Two qubits with Heisenberg exchange, and two modes with longitudinal and transverse coupling

With Pauli matrices X, Y, Z and untruncated oscillators a and b, in units of a's quantum,
H = 0.25(Z₁ + Z₂) − 0.25(X₁X₂ + Y₁Y₂ + Z₁Z₂) + a†a + 0.5b†b + 0.4Z₂(a + a†) + 0.4X₁(b + b†).
Bound the ground energy E from below, by sums of squares and by constraints on the ground state's moments.

Bounds are rounded outwards (lower ones down, upper ones up). Gaps and percentages come from the printed numbers, unless stated otherwise.

H is real and commutes with Z₁Z₂(−1)^(b†b). A Ritz state with up to 10 quanta gives E ≤ −1.04968419, which is S ≈ 0.300 below the uncoupled level at −0.750. Dropping the squares A†A with A = 0.4Z₂ + a and 0.5A†A with A = 0.8X₁ + b leaves −0.48 + 0.25(Z₁ + Z₂) − 0.25(X₁X₂ + Y₁Y₂ + Z₁Z₂), so E ≥ −1.2300, a gap of 0.60 S.

Any other squares A†A may be dropped too, if what remains acts on the qubits alone. Letting A combine a, a†, b, b† and qubit operators of the same symmetry gives −1.0719, closing 88% of that gap. Further terms in A, the best pair first, with the runners-up in brackets:
Z₁b and Z₁b†: −1.0565, 96% closed (in their place, the pair with Z₁Z₂b would reach about −1.0566 and that with Y₁Y₂b −1.0629).
Z₂a and Z₂a†: −1.0540, 98% closed (in their place, the pair with Z₁Z₂a would reach about −1.0541 and that with Z₁a −1.0541).
X₁X₂b and X₁X₂b†: −1.0533, 98% closed (in their place, the pair with iY₁X₂b would reach about −1.0533 and that with iY₂a −1.0535).
iX₁Y₂b and iX₁Y₂b†: −1.0524, 98% closed (in their place, the pair with X₂b would reach about −1.0527 and that with iY₂b −1.0527).

Pruned and rounded, such a certificate is H = R + Σ Qᵢⱼvᵢ†vⱼ, with Q positive semidefinite and given by its lower triangle:
v = (Z₂, a),
Q = [0.161; 0.4, 1].
v = (X₁, iY₁, X₂, iY₂, b, b†, Z₁b, Z₁b†),
Q = [0.275; −0.233, 0.273; −0.04, 0.034, 0.041; 0.042, −0.04, −0.033, 0.032; 0.14, −0.053, 0.01, 0.006, 0.203; 0.05, −0.047, −0.01, 0.006, 0.004, 0.016; −0.048, 0.16, −0.014, −0.009, 0.016, 0.003, 0.263; −0.054, 0.05, 0.014, −0.009, −0.003, −0.016, −0.004, 0.018].
Expanding reproduces H's terms with oscillators, for example:
Z₂a: 0.4
X₁b: 0.14 + 0.05 + 0.16 + 0.05 = 0.4
a†a: 1
b†b: 0.203 + 0.016 + 0.263 + 0.018 = 0.5
iY₁b: 0.048 − 0.054 + 0.053 − 0.047 = 0
X₂b: 0.01 − 0.01 = 0
iY₂b: −0.006 + 0.006 = 0
Z₁X₂b: −0.014 + 0.014 = 0
iZ₁Y₂b: 0.009 − 0.009 = 0
b²: 0.004 − 0.004 = 0
What remains is R = −0.816 − 0.184(Z₁ − Z₂) − 0.17(X₁X₂ + Y₁Y₂) − 0.25Z₁Z₂, whose lowest eigenvalue gives E ≥ −1.068. This short version closes 90% of the first gap.

Allowing every A that is linear in the oscillators is the same as minimizing ⟨H⟩ over moments of degree 2 with all ⟨A†A⟩ ≥ 0, and gives −1.0517. An eigenstate also has ⟨[H, O]⟩ = 0, which that optimum violates. Of the most violated cases, these four gain most, with shares from unrounded bounds:
[H, X₁Z₂b] = −0.4Z₂ − 0.5i(Y₁b − Y₂b) − 0.5X₁Z₂b + 0.5iY₁Z₂b has the mean −0.020. Imposed alone, it closes 21% of what is left.
[H, Z₁X₂b] = −0.4iY₁X₂ + 0.5i(Y₁b − Y₂b) − 0.5Z₁X₂b + 0.5iZ₁Y₂b + 0.8i(Z₁Y₂ab + Z₁Y₂a†b − Y₁X₂b² − Y₁X₂b†b) has the mean −0.025. Imposed alone, it closes 16% of what is left.
[H, X₂b] = −0.4X₁X₂ − 0.5X₂b + 0.5iY₂b + 0.5i(Y₁Z₂b − Z₁Y₂b) + 0.8i(Y₂ab + Y₂a†b) has the mean −0.017. Imposed alone, it closes 14% of what is left.
[H, iY₂b] = −0.4iX₁Y₂ + 0.5X₂b − 0.5iY₂b + 0.5(X₁Z₂b − Z₁X₂b) + 0.8(X₂ab + X₂a†b) has the mean 0.025. Imposed alone, it closes 9.9% of what is left.
A ground state has ⟨O†[H, O]⟩ ≥ 0 as well, since O cannot lower its energy. The cases that limit the fourth moments are
O = a²: ⟨0.8Z₂a†²a + 2a†²a²⟩ ≤ 0.
O = ab: ⟨0.4(X₁a†b†a + Z₂a†b†b) + 1.5a†b†ab⟩ ≤ 0.
O = b²: ⟨0.8X₁b†²b + b†²b²⟩ ≤ 0.

In the table O runs over the products whose commutator fits the degree, and ⟨Oᵢ†[H, Oⱼ]⟩ is a positive matrix.
constraints | moments | lower bound | gap/S | time
degree 2: squares | 65 | −1.0517 | 0.0067 | 20 ms
and [H, O] | 65 | −1.05009 | 0.0014 | 30 ms
and O†[H, O] | 65 | −1.05002 | 0.0011 | 80 ms
degree 4: squares alone | 291 | −1.0517 | 0.0067 | 0.3 s
and O†[H, O] for O = a², ab, b² | 291 | −1.049723 | 1.3e-4 | 0.2 s
and [H, O] | 291 | −1.0496922 | 2.7e-5 | 0.3 s
and O†[H, O] | 291 | −1.04968420* | 3.3e-8 | 1 s
*Proved, but the solver was too inaccurate to tell whether these constraints give more.
Squares of degree 4 alone gain nothing, as their quartic terms cannot cancel. The solver's residuals are bounded with the ground state's ‖aᵏψ‖ ≤ 0.4ᵏ and ‖bᵏψ‖ ≤ 0.8ᵏ, which follow from taking those powers for O. Maximizing ⟨H⟩ under the last row's constraints gives E ≤ −1.0496841 with no trial state.

With ⟨H⟩ held below the Ritz bound, the sixth row encloses these moments of the equal mixture of ground states:
moment | first row's optimum (uncertified) | proved
⟨Z₁⟩ | −0.775 | [−0.7826, −0.7824]
⟨Z₂⟩ | −0.978 | [−0.9755, −0.9754]
⟨X₁X₂⟩ | 0.127 | [0.1246, 0.1248]
⟨Y₁Y₂⟩ | −0.005 | [0.0002, 0.0003]
⟨Z₁Z₂⟩ | 0.760 | [0.7661, 0.7663]
⟨Z₂a⟩ | −0.391 | [−0.3901, −0.3899]
⟨X₁b⟩ | −0.437 | [−0.4178, −0.4176]
⟨a²⟩ | 0.156 | [0.1559, 0.1561]
⟨a†a⟩ | 0.155 | [0.1541, 0.1543]